One electron on the bare nuclei of C₅H₇NO (SMILES OCc1ccc[nH]1)

The 14 nuclei of C₅H₇NO are fixed by this idealized Z-matrix, in bohr and degrees:
O1
C2 O1 2.7
C3 C2 2.8 O1 107
C4 C3 2.6 C2 131 O1 125
C5 C4 2.7 C3 108 C2 180
C6 C5 2.6 C4 107 C3 0
N7 C6 2.6 C5 108 C4 0
H8 O1 1.85 C2 106 C3 −60
H9 C2 2.05 O1 109 H8 180
H10 C2 2.05 O1 109 H8 60
H11 C4 2.05 C3 126 C2 0
H12 C5 2.05 C4 127 C3 180
H13 C6 2.05 C5 131 C4 180
H14 N7 1.9 C3 124 C2 0
One nonrelativistic electron in ℝ³ has H = −½Δ − Σ Zᵢ/rᵢ in atomic units. We enclose the deepest levels of this ion, C₅H₇NO⁵¹⁺.

Bounds are rounded outwards (lower ones down, upper ones up). Percentages come from the printed numbers.

Near a nucleus Z, the other 13 attract by Φ + U₁ + U₂ + …, where the multipole Uₗ has the angular mean square (Mₗrˡ)²/(2l+1), so M₁ is the field. Its 1s level should be near e = −Z²/2 − Φ. Distances are shown rounded, but all sums use them unrounded.
O1: Φ = 6/2.7 + 6/4.42 + 6/6.66 + 6/8.41 + 6/7.80 + 7/5.45 + 1/1.85 + 2×1/3.89 + 1/7.58 + 1/10.4 + 1/9.31 + 1/5.30 ≈ 8.827, so e ≈ −40.827. The fields, 0.82 from C2, 0.31 from C3, 0.29 from H8, 0.24 from N7 and 9 more, combine to M₁ = 1.65; M₂ = 0.326 and M₃ = 0.164.
C2: Φ = 8/2.7 + 6/2.8 + 6/4.91 + 6/7.05 + 6/6.93 + 7/4.73 + 1/3.67 + 2×1/2.05 + 1/5.66 + 1/8.98 + 1/8.72 + 1/5.21 ≈ 11.367, so e ≈ −29.367. The fields, 1.1 from O1, 0.77 from C3, 0.31 from N7, 0.25 from C4 and 9 more, combine to M₁ = 1.44; M₂ = 0.307 and M₃ = 0.287.
C3: Φ = 8/4.42 + 6/2.8 + 6/2.6 + 6/4.29 + 6/4.26 + 7/2.61 + 1/4.67 + 2×1/4.02 + 1/4.15 + 1/6.27 + 1/6.19 + 1/3.997 ≈ 13.271, so e ≈ −31.271. The fields, 1.0 from N7, 0.89 from C4, 0.77 from C2, 0.41 from O1 and 9 more, combine to M₁ = 0.739; M₂ = 0.655 and M₃ = 0.287.
C4: Φ = 8/6.66 + 6/4.91 + 6/2.6 + 6/2.7 + 6/4.26 + 7/4.19 + 1/6.40 + 1/6.19 + 1/5.24 + 1/2.05 + 1/4.26 + 1/6.28 + 1/6.02 ≈ 11.585, so e ≈ −29.585. The fields, 0.89 from C3, 0.82 from C5, 0.40 from N7, 0.33 from C6 and 9 more, combine to M₁ = 1.71; M₂ = 0.523 and M₃ = 0.232.
C5: Φ = 8/8.41 + 6/7.05 + 6/4.29 + 6/2.7 + 6/2.6 + 7/4.21 + 2×1/8.10 + 1/7.79 + 2×1/4.24 + 1/2.05 + 1/6.04 ≈ 10.896, so e ≈ −28.896. The fields, 0.89 from C6, 0.82 from C4, 0.40 from N7, 0.33 from C3 and 9 more, combine to M₁ = 1.78; M₂ = 0.502 and M₃ = 0.225.
C6: Φ = 8/7.80 + 6/6.93 + 2×6/4.26 + 6/2.6 + 7/2.6 + 1/7.77 + 1/7.69 + 1/8.27 + 1/6.24 + 1/4.15 + 1/2.05 + 1/4.03 ≈ 11.224, so e ≈ −29.224. The fields, 1.0 from N7, 0.89 from C5, 0.33 from C4, 0.33 from C3 and 9 more, combine to M₁ = 1.85; M₂ = 0.543 and M₃ = 0.262.
N7: Φ = 8/5.45 + 6/4.73 + 6/2.61 + 6/4.19 + 6/4.21 + 6/2.6 + 1/5.80 + 1/5.38 + 1/6.41 + 1/6.18 + 1/6.19 + 1/4.06 + 1/1.9 ≈ 11.810, so e ≈ −36.310. The fields, 0.89 from C6, 0.88 from C3, 0.34 from C4, 0.34 from C5 and 9 more, combine to M₁ = 1.50; M₂ = 0.555 and M₃ = 0.252.

Cutting space into disjoint balls and their exterior, with Neumann conditions, lowers every level. For a nucleus alone in a ball of radius d, the slopes of hydrogen's regular s and p solutions at Zd give floors, in units of Z²: O (d = 1) has its first two levels above −0.501×64 and −0.159×64; N (d = 0.8) has its first two levels above −0.503×49 and −0.181×49; C (d = 0.9) has its first two levels above −0.504×36 and −0.183×36; H (d = 0.5) has no level under −3.056. In C3's ball the others attract by at most Σ Z/(distance − 0.9) ≈ 8/3.52 + 6/1.9 + 6/1.7 + 6/3.39 + 6/3.36 + 7/1.71 + 1/3.77 + 2×1/3.12 + 1/3.25 + 1/5.37 + 1/5.29 + 1/3.10, which rounds up to 18.6. The exterior's potential is harmonic, so it is lowest on some ball's surface. For each ball, here are that attraction, the floors under its first two levels, and the floor under the potential on its surface.
ball | others | first | second | surface
O1 | 12.1 | −44.2 | −22.3 | −20.1
C2 | 15.7 | −33.9 | −22.3 | −22.4
C3 | 18.6 | −36.8 | −25.2 | −25.3
C4 | 15.9 | −34.1 | −22.5 | −22.6
C5 | 14.9 | −33.1 | −21.5 | −21.6
C6 | 15.5 | −33.7 | −22.1 | −22.2
N7 | 15.7 | −40.4 | −24.6 | −24.5
H14 (the worst H) | 14.6 | −17.7 | – | −16.6
So at most 7 levels lie under ρ = −25.3, set by C3's surface, and the ground energy is at least −44.2, against −1352 for the united atom.

With that count, Temple's lower bound lies about σ²/(−25.3 − e) under the energy of a trial function with variance σ². A plain 1s has σ² ≈ M₁²/Z² + 9M₂²/2Z⁴ + 45M₃²/Z⁶. The factor 1 + Σ Uₗ(1/(lZ²) + r/((l+1)Z)), over l ≤ L, cancels those multipoles and gains about 9M₁²/4Z⁴ + 15M₂²/2Z⁶ + 525M₃²/8Z⁸.
O1: σ² ≈ 1.65²/64 + 0.326²/910 + 0.164²/5825 ≈ 0.043, and with every remainder bounded it is at most 0.043, costing 0.043/15.5 = 0.0028. Polarizing gains 0.0015 + 3.0×10⁻⁶ + 1.1×10⁻⁷, and leaves σ² ≤ 0.00019, 2.4×10⁻⁵, 1.8×10⁻⁵ for L = 1, 2, 3.
C2: σ² ≈ 1.44²/36 + 0.307²/288 + 0.287²/1037 ≈ 0.058, and with every remainder bounded it is at most 0.059, costing 0.059/4.07 = 0.014. Polarizing gains 0.0036 + 1.5×10⁻⁵ + 3.2×10⁻⁶, and leaves σ² ≤ 0.00061, 0.00023, 0.00013 for L = 1, 2, 3.
C3: σ² ≈ 0.739²/36 + 0.655²/288 + 0.287²/1037 ≈ 0.017, and with every remainder bounded it is at most 0.017, costing 0.017/5.97 = 0.0028. Polarizing gains 0.00095 + 6.9×10⁻⁵ + 3.2×10⁻⁶, and leaves σ² ≤ 0.0017, 0.00011, 2.2×10⁻⁵ for L = 1, 2, 3.
C4: σ² ≈ 1.71²/36 + 0.523²/288 + 0.232²/1037 ≈ 0.082, and with every remainder bounded it is at most 0.083, costing 0.083/4.29 = 0.019. Polarizing gains 0.0051 + 4.4×10⁻⁵ + 2.1×10⁻⁶, and leaves σ² ≤ 0.0016, 0.00030, 0.00023 for L = 1, 2, 3.
C5: σ² ≈ 1.78²/36 + 0.502²/288 + 0.225²/1037 ≈ 0.089, and with every remainder bounded it is at most 0.090, costing 0.090/3.60 = 0.025. Polarizing gains 0.0055 + 4.1×10⁻⁵ + 2.0×10⁻⁶, and leaves σ² ≤ 0.0016, 0.00032, 0.00026 for L = 1, 2, 3.
C6: σ² ≈ 1.85²/36 + 0.543²/288 + 0.262²/1037 ≈ 0.096, and with every remainder bounded it is at most 0.097, costing 0.097/3.92 = 0.025. Polarizing gains 0.0059 + 4.7×10⁻⁵ + 2.7×10⁻⁶, and leaves σ² ≤ 0.0019, 0.00039, 0.00031 for L = 1, 2, 3.
N7: σ² ≈ 1.50²/49 + 0.555²/534 + 0.252²/2614 ≈ 0.047, and with every remainder bounded it is at most 0.047, costing 0.047/11.0 = 0.0043. Polarizing gains 0.0021 + 2.0×10⁻⁵ + 7.2×10⁻⁷, and leaves σ² ≤ 0.00073, 6.8×10⁻⁵, 3.9×10⁻⁵ for L = 1, 2, 3.

Lehmann's method treats the 7 functions together: if (H−λ)(H−ρ) is negative on the span of m of them, m levels lie between λ and ρ. Terms between sites are bounded by Cauchy–Schwarz. This and Ritz's upper bounds take 1.2 s of interval arithmetic. The table has each level's enclosure without polarization, its widths before rounding as L grows, and the best enclosure.
level | near | L=0 | widths at L=1, 2, 3 | best | width/Φ
1 | O1 | [−40.8299, −40.8270] | 1×10⁻⁵, 1×10⁻⁶, 1×10⁻⁶ | [−40.828594, −40.828592] | 2×10⁻⁵%
2 | N7 | [−36.3143, −36.3100] | 7×10⁻⁵, 6×10⁻⁶, 3×10⁻⁶ | [−36.312145, −36.312141] | 3×10⁻⁵%
3 | C3 | [−31.2740, −31.2711] | 0.0003, 2×10⁻⁵, 4×10⁻⁶ | [−31.272136, −31.272131] | 4×10⁻⁵%
4 | C4 | [−29.605, −29.585] | 0.0004, 6×10⁻⁵, 5×10⁻⁵ | [−29.59067, −29.59061] | 0.0005%
5 | C2 | [−29.382, −29.367] | 0.0001, 5×10⁻⁵, 3×10⁻⁵ | [−29.37075, −29.37071] | 0.0004%
6 | C6 | [−29.249, −29.223] | 0.0005, 0.0001, 8×10⁻⁵ | [−29.22995, −29.22987] | 0.0007%
7 | C5 | [−28.921, −28.895] | 0.0004, 8×10⁻⁵, 7×10⁻⁵ | [−28.90133, −28.90126] | 0.0006%

The C levels spread over at least 2.37, from C3 up to C5. To more digits C6's e is in [−29.2238791, −29.2238790], so level 6 lies between 0.00599 and 0.00608 below it. The balls' −44.2 was 8.3% too low.